Bottom of the lowest band, from local energies, in a hexagonal lattice with plane group p3

A particle in the infinite continuum has H = −∇² + V, where

V = 0.1 C₁ + 0.05 C₂ + 0.1 C₃
C₁ = cos x + cos y + cos(x − y)
C₂ = sin(2x − y) − sin(x − 2y) − sin(x + y)
C₃ = sin 2x − sin 2y − sin(2x − 2y)

The coordinates are the phases bᵢ·r of the cell's reciprocal basis, so ∇² = ∂x² + ∂x∂y + ∂y², with energies in units of ħ²b₁²/2m. Reciprocal vectors G = (h, j) have integer entries, and |G|² = h² + hj + j². Bound the least energy E₀, which is measured from V's mean.

Bounds are rounded outwards (lower ones down, upper ones up). Percentages come from the printed numbers.

Term by term V ≥ −(0.1×3 + 0.05×3 + 0.1×3) = −0.75, and subdividing the cell proves V ≥ v = −0.41. To improve on E₀ ≥ −0.41, write H = (∇ + ∇S)†·(∇ + ∇S) + ε, with S real and periodic. Here ε = V + ∇²S − |∇S|² is the local energy of exp(−S). The first term is nonnegative and annihilates exp(−S), so min ε ≤ E₀ ≤ max ε (Barta).

Build S from C₁, C₂ and C₃. Each symmetrized wave C below has −∇²C = tC, so its coefficient in ∇Cᵢ·∇Cⱼ is that in CᵢCⱼ times (tᵢ + tⱼ − t)/2.

wave | t | size at most
C₁ | 1 | 3
C₂ | 3 | 3
C₃ | 4 | 3
C₄ = sin x − sin y − sin(x − y) | 1 | 3
C₅ = cos(2x − y) + cos(x − 2y) + cos(x + y) | 3 | 3
C₆ = cos 2x + cos 2y + cos(2x − 2y) | 4 | 3
C₇ = cos(3x − y) + cos(2x − 3y) + cos(x + 2y) | 7 | 3
C₈ = sin(3x − y) − sin(2x − 3y) − sin(x + 2y) | 7 | 3
C₉ = cos(3x − 2y) + cos(2x + y) + cos(x − 3y) | 7 | 3
C₁₀ = sin(3x − 2y) − sin(2x + y) − sin(x − 3y) | 7 | 3
C₁₁ = cos 3x + cos 3y + cos(3x − 3y) | 9 | 3
C₁₂ = sin 3x − sin 3y − sin(3x − 3y) | 9 | 3
C₁₃ = cos(4x − 2y) + cos(2x − 4y) + cos(2x + 2y) | 12 | 3
C₁₄ = cos(4x − y) + cos(3x − 4y) + cos(x + 3y) | 13 | 3
C₁₅ = cos(4x − 3y) + cos(3x + y) + cos(x − 4y) | 13 | 3
C₁₆ = cos 4x + cos 4y + cos(4x − 4y) | 16 | 3

C₁² = 3/2 + C₁ + C₅ + (1/2) C₆, so |∇C₁|² = 3/2 + (1/2) C₁ − (1/2) C₅ − (1/2) C₆
C₁C₂ = (1/2) C₈ + (1/2) C₁₀, so ∇C₁·∇C₂ = −(3/4) C₈ − (3/4) C₁₀
C₁C₃ = (1/2) C₄ + (1/2) C₈ − (1/2) C₁₀ + (1/2) C₁₂, so ∇C₁·∇C₃ = C₄ − (1/2) C₈ + (1/2) C₁₀ − C₁₂
C₂² = 3/2 − C₅ + C₁₁ − (1/2) C₁₃, so |∇C₂|² = 9/2 − (3/2) C₅ − (3/2) C₁₁ + (3/2) C₁₃
C₂C₃ = −(1/2) C₇ + (1/2) C₉ − (1/2) C₁₄ + (1/2) C₁₅, so ∇C₂·∇C₃ = (3/2) C₁₄ − (3/2) C₁₅
C₃² = 3/2 − C₆ + C₁₃ − (1/2) C₁₆, so |∇C₃|² = 6 − 2 C₆ − 2 C₁₃ + 2 C₁₆

For S = s₁C₁ + s₂C₂ + s₃C₃, ε has mean −1.5 s₁² − 4.5 s₂² − 6 s₃², and its terms include C₁ times 0.1 − s₁ − 0.5 s₁², C₂ times 0.05 − 3 s₂ and C₃ times 0.1 − 4 s₃.

The coefficients 0.1, 1/60 and 0.025 would make ∇²S cancel V. Tuned for a term-by-term estimate, S = 0.095 C₁ + 0.017 C₂ + 0.025 C₃ gives
ε = −0.018588 + 0.0004875 C₁ − 0.001 C₂ − 0.00475 C₄ + 0.004946 C₅ + 0.0057625 C₆ + 0.0047975 C₈ + 0.0000475 C₁₀ + 0.0004335 C₁₁ + 0.00475 C₁₂ + 0.0008165 C₁₃ − 0.001275 C₁₄ + 0.001275 C₁₅ − 0.00125 C₁₆.
The waves add up to at most 0.09478 in size, so E₀ ≥ −0.1134.

Tuned for the true minimum, S = 0.092 C₁ + 0.016 C₂ + 0.024 C₃ gives
ε = −0.017304 + 0.003768 C₁ + 0.002 C₂ + 0.004 C₃ − 0.004416 C₄ + 0.004616 C₅ + 0.005384 C₆ + 0.004416 C₈ + 0.000384 C₁₁ + 0.004416 C₁₂ + 0.000768 C₁₃ − 0.001152 C₁₄ + 0.001152 C₁₅ − 0.001152 C₁₆.
At (π, 3π/2), ε ≈ −0.0441, and subdivision proves −0.0457 ≤ ε ≤ 0.025 everywhere.

Since min ε is concave in S, it can be maximized numerically, and then proved by subdivision. The listed waves join S in order of their terms' sizes in the last ε above. The shortfall is measured from the upper end of −0.018506 ≤ E₀ ≤ −0.018505, which Ritz's method and a Schur complement give in 445 fully symmetric functions (the ground state is positive, so it has that symmetry).

waves in S | rounded coefficients of C₁, C₂, C₃ | E₀ ≥ | relative shortfall | time
C₁, C₂ and C₃ | 0.091, 0.016, 0.024 | −0.0451 | 144% | 37 ms
+ C₅, C₆ | 0.092, 0.015, 0.024 | −0.0372 | 101% | 35 ms
+ C₄, C₈, C₁₂ | 0.095, 0.017, 0.025 | −0.0244 | 32% | 72 ms
+ C₇, C₉, C₁₀, C₁₁, C₁₃, C₁₄, C₁₅, C₁₆ | 0.094, 0.017, 0.025 | −0.01931 | 4.4% | 0.2 s
+ 16 more from the previous row's ε | 0.094, 0.017, 0.025 | −0.01917 | 3.6% | 0.5 s

The dual of the first row minimizes the energy over densities subject only to the uncertainty relation ⟨−∇²⟩ ≥ (1/4) ⟨C₁⟩²/⟨3/2 + (1/2) C₁ − (1/2) C₅ − (1/2) C₆⟩ and those for other mixtures of C₁, C₂ and C₃. These means are uncertified:

mean of | relaxed density | ground state
C₁ | −0.47 | −0.26
C₂ | −0.085 | −0.049
C₃ | −0.32 | −0.08
−∇² | 0.039 | 0.017

Second-order perturbation theory gives −0.1²×(3/2)/1 − 0.05²×(3/2)/3 − 0.1²×(3/2)/4 ≈ −0.02000, which is provably too low, by about 8.1% of |E₀|.